The order of the low levels of LiH₄⁵⁺ (centred square, R = 1.5 bohr)

Two electrons move in the continuum around fixed nuclei: Li, H(2), H(3) and H(4) go round a square, at a distance R from H(1) at its centre, where R = 1.5. In atomic units Ĥ = h₁ + h₂ + 1/r₁₂, with h = −∇²/2 − 1/r_H(1) − 3/r_Li − 1/r_H(2) − 1/r_H(3) − 1/r_H(4). Energies omit the nuclear repulsion, 3·1/1.5 + 3/1.5 + 2·1/2.121 + 2·3/2.121 + 1/3 + 3/3 ≈ 9.105. The point group is C2v, with H(1) at (0, 0, −0.43), Li at (0, 0, 1.07), H(2) at (0, 1.50, −0.43) and H(3) at (0, 0, −1.93) and the others placed by symmetry. Levels are numbered 1¹A₁, 2¹A₁, … in each sector. How much of their order can be proved?

Bounds are rounded outwards (lower ones down, upper ones up). Gaps come from the printed numbers.

The states of h below −1.19 are counted by the eigenvalues above 1 of its Birman–Schwinger kernel. Expanding that in 1925 Sturmians, with a bound on the rest, shows that eigenvalue number 28 is at most 0.974, so there are only 27: 12×a₁ + 6×b₂ + 6×b₁ + 3×a₂. Gaussian orbitals |i⟩ approximate those, and 4×a₁ + 2×b₁ + b₂ more allow for correlation. Bounds on their residuals prove h ≥ Σ eᵢ|i⟩⟨i| − 1.19(1 − P), where P projects on all 34. These are the main ones used below, with their radius about the centre of charge, their mean inverse distance from each kind of centre (which shows where they sit) and their e:

orbital | √⟨r²⟩ | ⟨1/r_H(1)⟩ | ⟨1/r_Li⟩ | ⟨1/r_H(2)⟩ | ⟨1/r_H(3)⟩ | e
1a₁ | 1.17 | 0.70 | 2.96 | 0.48 | 0.34 | −6.472
2a₁ | 1.18 | 1.39 | 0.77 | 0.69 | 0.64 | −4.104
1b₂ | 1.60 | 0.72 | 0.65 | 0.79 | 0.44 | −3.335
1b₁ | 1.61 | 0.68 | 0.79 | 0.49 | 0.39 | −2.959
3a₁ | 1.9 | 0.74 | 0.58 | 0.51 | 1.11 | −2.839
4a₁ | 2.1 | 0.67 | 0.66 | 0.62 | 0.37 | −2.664
2b₂ | 1.9 | 0.57 | 0.72 | 0.59 | 0.42 | −2.479
5a₁ | 2.3 | 0.55 | 0.70 | 0.57 | 0.35 | −2.311
2b₁ | 2.1 | 0.59 | 0.57 | 0.45 | 0.50 | −2.204

Without repulsion a configuration has its bare energy, the sum of its e. A state with an electron outside P is only known to lie above −6.472 − 1.19 = −7.662, a ceiling on every bound from these orbitals. Bazley's projection restores part of the repulsion: by Cauchy–Schwarz, 1/r₁₂ is at least the operator that is (Q r₁₂ Q)⁻¹ on a set Q of configurations and 0 elsewhere, so that replacement lowers every level. Here Q holds all 1156 products, and the true Ĥ in the same space gives upper bounds (50 s). Each gap is relative to the level's distance below the one-electron ion at −6.469.

level | leading configuration (uncertified) | its bare energy | lower | upper | gap
1¹A₁ | (1a₁)² 95% | −6.472 − 6.472 = −12.944 | −11.409 | −11.249 | 3.3%
1³A₁ | 1a₁ 2a₁ 98% | −6.472 − 4.104 = −10.576 | −9.974 | −9.958 | 0.46%
2¹A₁ | 1a₁ 2a₁ 91% | −6.472 − 4.104 = −10.576 | −9.882 | −9.833 | 1.5%
1³B₂ | 1a₁ 1b₂ 96% | −6.472 − 3.335 = −9.807 | −9.242 | −9.221 | 0.76%
1¹B₂ | 1a₁ 1b₂ 94% | −6.472 − 3.335 = −9.807 | −9.220 | −9.191 | 1.1%
2³A₁ | 1a₁ 3a₁ 94% | −6.472 − 2.839 = −9.311 | −8.846 | −8.831 | 0.64%
3¹A₁ | 1a₁ 3a₁ 86% | −6.472 − 2.839 = −9.311 | −8.800 | −8.765 | 1.5%
1³B₁ | 1a₁ 1b₁ 94% | −6.472 − 2.959 = −9.431 | −8.785 | −8.769 | 0.70%
1¹B₁ | 1a₁ 1b₁ 89% | −6.472 − 2.959 = −9.431 | −8.742 | −8.715 | 1.2%
3³A₁ | 1a₁ 4a₁ 91% | −6.472 − 2.664 = −9.136 | −8.600 | −8.579 | 1.0%
4¹A₁ | 1a₁ 4a₁ 84% | −6.472 − 2.664 = −9.136 | −8.576 | −8.547 | 1.4%
2³B₂ | 1a₁ 2b₂ 92% | −6.472 − 2.479 = −8.951 | −8.360 | −8.331 | 1.6%
2¹B₂ | 1a₁ 2b₂ 85% | −6.472 − 2.479 = −8.951 | −8.314 | −8.263 | 2.8%
4³A₁ | 1a₁ 5a₁ 90% | −6.472 − 2.311 = −8.783 | −8.245 | −8.224 | 1.2%
5¹A₁ | 1a₁ 5a₁ 76% | −6.472 − 2.311 = −8.783 | −8.194 | −8.147 | 2.8%
2³B₁ | 1a₁ 2b₁ 90% | −6.472 − 2.204 = −8.676 | −8.173 | −8.154 | 1.1%
2¹B₁ | 1a₁ 2b₁ 83% | −6.472 − 2.204 = −8.676 | −8.142 | −8.110 | 2.0%

The same calculation puts every other level at −8.055 or above, so exactly 9·1 + 8·3 = 33 states lie lower, counting each level's spin and spatial degeneracy. The proved order is 1¹A₁ < 1³A₁ < 2¹A₁ < 1³B₂ < 1¹B₂ < 2³A₁ < {3¹A₁, 1³B₁} < 1¹B₁ < 3³A₁ < 4¹A₁ < 2³B₂ < 2¹B₂ < 4³A₁ < {5¹A₁, 2³B₁} < 2¹B₁, with overlapping enclosures in braces. Repulsion puts 3¹A₁ below 1¹B₁, although 1a₁ 3a₁ starts 0.120 above 1a₁ 1b₁.

Separate Temple–Lehmann bounds with correlated Gaussians narrow 1¹A₁ to [−11.26231, −11.262202], 1³A₁ to [−9.960206, −9.960084], 2¹A₁ to [−9.83937, −9.83888] and 1³B₂ to [−9.22510, −9.22403].

Where one configuration makes up at least half of both a triplet and a singlet of the same symmetry, the best of these enclosures test Hund's rule. The means are those of the pure configuration in each spin:

configuration | levels | ⟨r₁₂⟩ | ⟨1/r₁₂⟩ | singlet − triplet | lower level
1a₁ 2a₁ | 1³A₁, 2¹A₁ | 1.79, 1.70 | 0.639, 0.780 | [0.120714, 0.121326] | triplet
1a₁ 1b₂ | 1³B₂, 1¹B₂ | 1.88, 1.82 | 0.616, 0.680 | [0.00403, 0.03410] | triplet
1a₁ 3a₁ | 2³A₁, 3¹A₁ | 2.51, 2.47 | 0.501, 0.584 | [0.031, 0.081] | triplet
1a₁ 1b₁ | 1³B₁, 1¹B₁ | 1.67, 1.57 | 0.713, 0.826 | [0.027, 0.070] | triplet
1a₁ 4a₁ | 3³A₁, 4¹A₁ | 2.01, 1.97 | 0.588, 0.664 | [0.003, 0.053] | triplet
1a₁ 2b₂ | 2³B₂, 2¹B₂ | 1.98, 1.91 | 0.642, 0.743 | [0.017, 0.097] | triplet
1a₁ 5a₁ | 4³A₁, 5¹A₁ | 2.09, 2.07 | 0.567, 0.656 | [0.030, 0.098] | triplet
1a₁ 2b₁ | 2³B₁, 2¹B₁ | 2.32, 2.29 | 0.534, 0.587 | [0.012, 0.063] | triplet